Six-state clock model on the honeycomb lattice, with J₁, J₂, J₃ and J₄

The infinite honeycomb lattice consists of the integer points (x, y) with x − y not divisible by 3, with metric R² = x² + xy + y². Each site has an angle φ that is a multiple of 60°, and H = Σ 2J cos(φᵢ − φⱼ), counting each pair once, with couplings labelled by symmetry class.

class | R² | example | pairs per site
1 | 1 | (1,0) to (0,1) | 3/2
2 | 3 | (2,0) to (0,1) | 3
3 | 4 | (−1,0) to (1,0) | 3/2
4 | 7 | (−2,0) to (0,1) | 3

Bound the ground-state energy per site, E₀, for (J₁, J₂, J₃, J₄) = (−4, 1, 1, −2), (6, −2, −6, 3) and (5, 1, −1, −1).

With spatial averages C = ⟨2cos(φᵢ − φⱼ)⟩, the energy per site is E = (3/2)J₁C₁ + 3J₂C₂ + (3/2)J₃C₃ + 3J₄C₄. An inequality that holds in every state of a small cluster can be averaged over all the cluster's symmetry images. That makes it a linear constraint on these moments in any configuration, periodic or not. Below, a, b, c, … are the values on a cluster's sites, in order, and brackets give the classes of their pairs. Each step adds a constraint that the last optimum violates, and minimizes E again. The steps were picked from a wider search, with the final certificate known.

For (−4, 1, 1, −2), E = −6C₁ + 3C₂ + (3/2)C₃ − 6C₄. Term by term, E ≥ −33 at the moments (C₁, C₂, C₃, C₄) = (2, −2, −2, 2).
On the triangle a (1,0), b (3,1), c (0,2) [ac in class 2; ab, bc in 4], with [ab] for 2cos(a − b), −3[ab] + 2[ac] − 3[bc] ≥ −8 in all 6³ states, so L₁ = 4 + C₂ − 3C₄ ≥ 0. It was −4 at the last optimum; now linear programming gives E ≥ −25 at (2, −2, −2, 2/3).
On the triangle a (1,0), b (2,0), c (0,1) [ab, ac in 1; bc in 2], −3[ab] − 3[ac] + 2[bc] ≥ −8 in all 6³ states, so L₂ = 4 − 3C₁ + C₂ ≥ 0. It was −4; now E ≥ −21 at (2, 2, −2, 2).
On (−1,0), (1,0), (0,1) [bc in 1; ac in 2; ab in 3], 2[ab] − [ac] − [bc] ≥ −4 in all 6³ states, so L₃ = 4 − C₁ − C₂ + 2C₃ ≥ 0. It was −4; now E ≥ −18 at (2, 2, 0, 2).
On the rectangle a (−1,0), b (1,0), c (−2,2), d (0,2) [ac, bd in 2; ab, cd in 3; ad, bc in 4], [ab] − [ac] − [ad] − [bc] − [bd] + [cd] ≥ −4 in all 6⁴ states, so L₄ = 2 − C₂ + C₃ − C₄ ≥ 0. It was −2, but (1, −1, −2, 1) still reaches −18.
On the parallelogram a (1,0), b (2,0), c (−1,1), d (0,1) [ab, ad, cd in 1; ac, bd in 2; bc in 4], −3[ab] + 3[ac] − 4[ad] − 2[bc] + 3[bd] − 3[cd] ≥ −12 in all 6⁴ states, so L₅ = 6 − 5C₁ + 3C₂ − C₄ ≥ 0. It was −3; now E ≥ −15 at (2, 2, 2, 2).
The certificate is E + 15 = (9/10)L₁ + (3/2)L₄ + (6/5)L₅ + (3/5)(2 − C₄), in which no term is negative. From above, a search of periodic cells suggests φ = 0° everywhere. Per cell 2cos(φᵢ − φⱼ) sums to 6 over 3, 12 over 6, 6 over 3 and 12 over 6 pairs, which matches the optimum, so E₀ = −15.
Relative to the ordering energy (a uniformly random configuration’s energy minus this one’s), 15, the gap went 120%, 67%, 40%, 20%, 20%, 0, and dropping one constraint reopens it to 24% (L₁), 20% (L₄) or 20% (L₅). As C₂ = 2 + L₁ − 3(2 − C₄), and C₂ ≤ 2 always, any configuration within ε of E₀ has 2 − 5ε ≤ C₂ ≤ 2.

For (6, −2, −6, 3), E = 9C₁ − 6C₂ − 9C₃ + 9C₄. With L₁ to L₅, E ≥ −66 at (−2, 2, 2, −2).
On (−1,0), (1,0), (0,2) [bc in 2; ab in 3; ac in 4], −[ab] + 2[ac] − [bc] ≥ −4 in all 6³ states, so L₆ = 4 − C₂ − C₃ + 2C₄ ≥ 0. It was −4; now E ≥ −48 at (−2, 2, 2, 0).
On the sites of L₃, −2[ab] − [ac] + [bc] ≥ −4 in all 6³ states, so L₇ = 4 + C₁ − C₂ − 2C₃ ≥ 0. It was −4; now E ≥ −42 at (−2, −2, 2, −2).
On the sites of L₂, 3[ab] + 3[ac] + 2[bc] ≥ −8 in all 6³ states, so L₈ = 4 + 3C₁ + C₂ ≥ 0. It was −4; now E ≥ −39 at (−2, 2, 0, −1).
On the sites of L₃, −[ab] − [ac] + 2[bc] ≥ −4 in all 6³ states, so L₉ = 4 + 2C₁ − C₂ − C₃ ≥ 0. It was −2; now E ≥ −36 at (−4/3, 0, 4/3, −4/3).
On the sites of L₄, −[ab] − [ac] + [ad] + [bc] − [bd] − [cd] ≥ −4 in all 6⁴ states, so L₁₀ = 2 − C₂ − C₃ + C₄ ≥ 0. It was −2/3; now E ≥ −30 at (−2, 2, −2, −2).
The certificate is E + 30 = 3L₈ + 9L₁₀. Take φ = 240° where x − y ≡ 2 mod 3; otherwise φ = 60° (2-site cell). Per cell 2cos(φᵢ − φⱼ) sums to −6 over 3, 12 over 6, −6 over 3 and −12 over 6 pairs, which matches the optimum, so E₀ = −30.
Relative to the ordering energy, 30, the gap went 120%, 60%, 40%, 30%, 20%, 0, and dropping one constraint reopens it to 40% (L₈) or 20% (L₁₀). For general couplings the multipliers are (6J₂ − 3J₃)/2 on L₈, (−3J₃ − 6J₄)/2 on L₉, 3J₄ on L₁₀ and (3J₁ − 18J₂ + 15J₃ + 12J₄)/2 on (2 + C₁). Varying J₂ alone, the proof holds for −3 ≤ J₂ ≤ −2.

For (5, 1, −1, −1), E = (15/2)C₁ + 3C₂ − (3/2)C₃ − 3C₄. With L₁ to L₁₀, E ≥ −33/2 at (−1, −1, 2, 1).
On a (1,−1), b (1,0), c (2,0), d (−1,1), e (0,2), add these lines, whose means follow the arrows:
  4([ab] + [bc]) → 8C₁
  4[ac] + 2[de] − 3([bd] + [be]) → 0, in class 2
  −3([ad] + [ce]) → −6C₃
  −3([ae] + [cd]) → −6C₄
Over 6⁵ states the least sum is −16, so L₁₁ = 8 + 4C₁ − 3C₃ − 3C₄ ≥ 0. It was −5; now E ≥ −44/3 at (−2/3, −2, 10/9, 2/3).
On the regular hexagon a (1,0), b (2,0), c (0,1), d (2,1), e (0,2), f (1,2), add:
  [ab] + [ac] + [bd] + [ce] + [df] + [ef] → 6C₁
  [ad] + [ae] + [bc] + [bf] + [cf] + [de] → 6C₂
  [af] + [be] + [cd] → 3C₃
Over 6⁶ states the least sum is −6, so L₁₂ = 2 + 2C₁ + 2C₂ + C₃ ≥ 0. It was −20/9; now E ≥ −342/29 at (−46/29, 22/29, −10/29, 26/29).
On a (1,−1), b (1,0), c (2,0), d (−1,1), e (0,1), f (0,2), add:
  14([ab] + [bc] + [de] + [ef]) − 2[be] → 54C₁
  18([ac] + [df]) − 11([ae] + [bd] + [bf] + [ce]) → −8C₂
  −18([ad] + [cf]) → −36C₃
  −18([af] + [cd]) → −36C₄
Over 6⁶ states the least sum is −100, so L₁₃ = 50 + 27C₁ − 4C₂ − 18C₃ − 18C₄ ≥ 0. It was −168/29; now E ≥ −58/5 at (−6/5, −2/5, 6/5, −2/15).
On the sites of L₁₃, add:
  4[be] + 2([ab] + [bc] + [de] + [ef]) → 12C₁
  2([ac] + [df]) + [ae] + [bd] + [bf] + [ce] → 8C₂
  −([ad] + [cf]) → −2C₃
  −([af] + [cd]) → −2C₄
Over 6⁶ states the least sum is −16, so L₁₄ = 8 + 6C₁ + 4C₂ − C₃ − C₄ ≥ 0. It was −28/15; now E ≥ −264/23 at (−22/23, −5/23, 8/23, 24/23).
The certificate is E + 264/23 = (27/46)L₁₁ + (3/2)L₁₂ + (3/46)L₁₃ + (3/46)L₁₄. Take φ = 300° at (0,1), (1,3); φ = 240° at (1,−1), (2,1); φ = 180° at (−1,0), (0,2); φ = 120° at (1,0), (0,4); φ = 60° at (−1,1), (1,2); otherwise φ = 0°, with periods (3,−3), (3,3) (12-site cell). Per cell 2cos(φᵢ − φⱼ) sums to −24 over 18, 12 over 36, 0 over 18 and 24 over 36 pairs, and the moments are (−4/3, 1/3, 0, 2/3), so −264/23 ≤ E₀ ≤ −11. The gap, (27/46)·(2/3) + (3/46)·(2/3) + (3/46)·(2/3) = 11/23, comes from L₁₁ = 2/3, L₁₃ = 2/3 and L₁₄ = 2/3. The search did not close it.
Relative to the ordering energy, 11, the gap went 50%, 33%, 7.2%, 5.5%, 4.3%, and dropping one constraint widens it to 5.1% (L₁₁), 14% (L₁₂), 7.2% (L₁₃) or 5.5% (L₁₄). The simpler choice of φ = 240° where x − y ≡ 1, 5 mod 9; φ = 120° for 4, 8; otherwise φ = 0° (6-site cell) has moments (−1, 0, 0, 1), so the certificate's nonzero terms are L₁₁ = 1, L₁₃ = 5 and L₁₄ = 1, and it lies (27/46)·1 + (3/46)·5 + (3/46)·1 = 45/46 above the lower bound.

The searches whose results were kept took 0.3 s.